A wire network of six cells at flux 2/5 per square

· 1 · · · · ·
2 1 3 3 4 4 5
6 · · · · · ·

Equal digits mark the unit squares of one cell, and thin wires follow the cells' outlines. With f = 2/5 flux quanta per square, bound the lowest eigenvalue λ of (−i d/ds − a)², where a is the vector potential along a wire and junctions are Kirchhoff. In a superconductor, λ sets the Little–Parks shift of Tc.

Bounds are rounded outwards (lower ones down, upper ones up). Percentages come from the printed bounds.

From the picture's lower left corner, the junctions are at A(1, 2), B(2, 2), C(4, 2), D(6, 2), E(0, 1), F(1, 1), G(2, 1), H(4, 1), I(6, 1). A ring of length P whose flux is δ from an integer costs at least (2πδ/P)². Share out each wire's kinetic energy among rings:

cells enclosed | wires | P | flux | level | share | share×level ≥
1 | AB AF BG FG | 6 | 4/5 | π²/225 | 1/4 | 0.0109
2 | AE AF EF | 4 | 2/5 | π²/25 | 1/4 | 0.0986
4 | CD CH DI HI | 6 | 4/5 | π²/225 | 1/4 | 0.0109
5 | DI DI′ | 4 | 2/5 | π²/25 | 1/4 | 0.0986
6 | EF EF′ | 4 | 2/5 | π²/25 | 1/4 | 0.0986
1, 3 | AB AF BC CH FG GH | 10 | 8/5 | 4π²/625 | 1/2 | 0.0315
3, 4 | BC BG CD DI GH HI | 10 | 8/5 | 4π²/625 | 1/2 | 0.0315
4, 5 | CD CH DI′ HI | 8 | 6/5 | π²/400 | 1/4 | 0.0061
1, 2, 6 | AB AE BG EF′ FG | 10 | 8/5 | 4π²/625 | 1/4 | 0.0157

No wire's shares may exceed 1 in all, and each wire collects share×level from every ring through it. The phase θ is for later.

wire | cells beside it | ℓ | θ = 2πf∫x dy | share used | cost per probability
AB | 1 | 3 | −4π/5 | 1 | 0.0109 + 0.0315 + 0.0157 = 0.0581
AE | 2 | 2 | 0 | 1/2 | 0.0986 + 0.0157 = 0.1143
AF | 1, 2 | 1 | −4π/5 | 1 | 0.0109 + 0.0986 + 0.0315 = 0.1410
BC | 3 | 2 | 0 | 1 | 0.0315 + 0.0315 = 0.0630
BG | 1, 3 | 1 | −8π/5 | 1 | 0.0109 + 0.0315 + 0.0157 = 0.0581
CD | 4 | 2 | 0 | 1 | 0.0109 + 0.0315 + 0.0061 = 0.0485
CH | 3, 4 | 1 | −16π/5 | 1 | 0.0109 + 0.0315 + 0.0061 = 0.0485
DI | 4, 5 | 1 | −24π/5 | 1 | 0.0109 + 0.0986 + 0.0315 = 0.1410
DI′ | 5 | 3 | −28π/5 | 1/2 | 0.0986 + 0.0061 = 0.1047
EF | 2, 6 | 1 | 0 | 1/2 | 0.0986 + 0.0986 = 0.1972
EF′ | 6 | 3 | 4π/5 | 1/2 | 0.0986 + 0.0157 = 0.1143
FG | 1 | 1 | 0 | 1 | 0.0109 + 0.0315 + 0.0157 = 0.0581
GH | 3 | 2 | 0 | 1 | 0.0315 + 0.0315 = 0.0630
HI | 4 | 2 | 0 | 1 | 0.0109 + 0.0315 + 0.0061 = 0.0485

The cheapest wire bounds the whole, so λ ≥ 0.0485, set by CD, CH and HI. From above, London's trial state has constant modulus. If its phase winds (1, 0, 1, 1, 0, 0) times around the cells, its loop currents 2πj obey Kirchhoff's equations, with lengths as resistances and winding − flux as the source:

6j₁ − j₂ − j₃ = 1 − 4/5
−j₁ + 4j₂ − j₆ = −2/5
−j₁ + 6j₃ − j₄ = 1 − 4/5
−j₃ + 6j₄ − j₅ = 1 − 4/5
−j₄ + 4j₅ = −2/5
−j₂ + 4j₆ = −2/5

Thus j ≈ (0.01870, −0.12835, 0.04052, 0.02444, −0.09389, −0.13209), and Σj×(right side) ≈ 0.1585. Times 4π², over the total length 25, this gives λ ≤ 0.2503. The windings (1, 0, 1, 1, 0, 1) give the next-lowest value, 0.2555.

Solving on each wire gives an exact count. The levels below k² number Σ⌊kℓ/π⌋ plus the negative pivots of the Hermitian matrix with diagonal Σ cot kℓ and off-diagonals −Σexp(iθ)/sin kℓ.

Here every kℓ is below π, so only the pivots count.

k | pivots, A to I | count
0.3737 | 4.11, 3.81, 4.14, 3.59, 3.54, 5.87, 2.34, 1.14, 0.0045 | 0
0.3738 | 4.11, 3.81, 4.14, 3.59, 3.54, 5.87, 2.34, 1.13, −0.0024 | 1

The count gives 0.139651 ≤ λ ≤ 0.139727. The rings reach 35% of that upper bound, and London's exceeds it by 79%.

The three methods at this and other fields:

flux f | rings' bound, best shares | λ | London's bound | windings
1/20 | 0.0102 | 0.0162 to 0.0163 | 0.0164 | (0, 0, 0, 0, 0, 0)
1/10 | 0.0390 | 0.0645 to 0.0646 | 0.0653 | (0, 0, 0, 0, 0, 0)
1/5 | 0.0856 | 0.190 to 0.191 | 0.228 | (0, 0, 1, 0, 0, 0)
3/10 | 0.0974 | 0.214 to 0.215 | 0.252 | (1, 0, 0, 1, 0, 0)
2/5 | 0.0511 | 0.139651 to 0.139727 | 0.251 | (1, 0, 1, 1, 0, 0)
1/2 | 0.0685 | 0.107 to 0.108 | 0.264 | (1, 0, 1, 1, 1, 1)